Sums of squares for a spin-½ chain of period two with YIY, YXY, XXZ and XZ terms

Each cell n ∈ ℤ has two spins ½, with Pauli matrices (Xₙ, Yₙ, Zₙ) and (X′ₙ, Y′ₙ, Z′ₙ), and

H = Σₙ [−Y′ₙY′ₙ₊₁ − Y′ₙXₙ₊₁Y′ₙ₊₁ + 0.5 XₙX′ₙZₙ₊₁ − 0.5 XₙZ′ₙ].

Bound the ground-state energy per cell, e, by writing H as a constant plus squares.

Bounds are rounded outwards (lower ones down, upper ones up), but values after ≈ are rounded to the nearest. Gaps come from the printed numbers, unless stated otherwise.

Term by term, e ≥ −3. Anticommuting terms do better, with a term shared among its translates where that helps: (−Y′₁Y′₂ + 0.25X₁X′₁Z₂ + 0.25X₂X′₂Z₃ − 0.5X₂Z′₂)² = 1.375, which leaves −Y′₁X₂Y′₂, so e ≥ −√1.375 − 1 ≥ −2.173.

A square A†A has a nonnegative mean, and a Pauli string's lies in [−1, 1]. Write ≃ for equality once summed over translates.
A = 12 − 3X₂Z′₂ − 11Y′₁X₂Y′₂ + 2X₂X′₂Z₃ has A†A = 278 − 72X₂Z′₂ − 264Y′₁X₂Y′₂ + 48X₂X′₂Z₃ ≃ 278 − 72X₁Z′₁ + 48X₁X′₁Z₂ − 264Y′₁X₂Y′₂.
B = 12 − 3X₂Z′₂ − 11Y′₁Y′₂ + 2X₁X′₁Z₂ + 2X₂X′₂Z₃ has B†B = 282 − 72X₂Z′₂ − 264Y′₁Y′₂ + 48X₁X′₁Z₂ + 48X₂X′₂Z₃ ≃ 282 − 72X₁Z′₁ − 264Y′₁Y′₂ + 96X₁X′₁Z₂.
The summand of H is then ≃ (1/288) A†A + (1/288) B†B − 35/18 − (1/12) Y′₁Y′₂ − (1/12) Y′₁X₂Y′₂, so e ≥ −35/18 − 1/12 − 1/12 = −19/9 ≈ −2.1111.

Matrix-product states of bond dimension χ give e ≤ −2.031 (χ = 2) and −2.0720 (χ = 4 to 32). From its unrounded means, the best has ⟨A†A⟩ = 4.86 and ⟨B†B⟩ = 4.7. With their weights these contribute 0.0169 + 0.0163 = 0.0332 to its excess of about 0.0391 over −19/9, and the leftover strings the rest. The best product state found has −2.0313, which puts the correlation energy at about 0.0407. Gaps to −2.0720 below are fractions of that.

A semidefinite program finds the best squares built from all strings, of limited length, in a window of sites (ordered 1, 1′, 2, …), with leftover terms of H bounded by their size:

most factors | most sites spanned | window | strings | e ≥ | gap | time
1 | 1 | 4 | 13 | −3 | 23× | 0.01 s
1 | 1 | 12 | 37 | −3 | 23× | 0.02 s
2 | 2 | 4 | 40 | −2.157 | 209% | 0.02 s
2 | 2 | 10 | 112 | −2.083 | 27% | 0.1 s
2 | 3 | 6 | 100 | −2.0763 | 11% | 0.1 s
3 | 3 | 4 | 112 | −2.154 | 201% | 0.05 s
3 | 3 | 6 | 208 | −2.0758 | 9.3% | 0.6 s
2 | 3 | 10 | 184 | −2.0734 | 3.4% | 0.9 s
3 | 4 | 6 | 397 | −2.0758 | 9.3% | 3 s

So −2.0734 ≤ e ≤ −2.0720. The lower bound comes from the row (2, 3, 10), by a separate certificate that is not printed. The row (2, 3, 6) falls from −2.0763 to −2.0773 when the squares may not use Y′ₙ anywhere, −2.07691 without XₙY′ₙ, −2.0768 without Y′ₙXₙ₊₁, −2.0766 without Z′ₙYₙ₊₁ and −2.0764 without Z′ₙZₙ₊₁. Dropping XₙZ′ₙ, Y′ₙX′ₙ₊₁ or Zₙ alone widens its unrounded gap by under 2%. Other strings, which it uses no more than these, were not tested.

uncertified mean | best row's optimum | trial state
Y′ₙY′ₙ₊₁ | 0.956 | 0.958
Y′ₙXₙ₊₁Y′ₙ₊₁ | 0.969 | 0.971
XₙX′ₙZₙ₊₁ | −0.165 | −0.159
XₙZ′ₙ | 0.130 | 0.125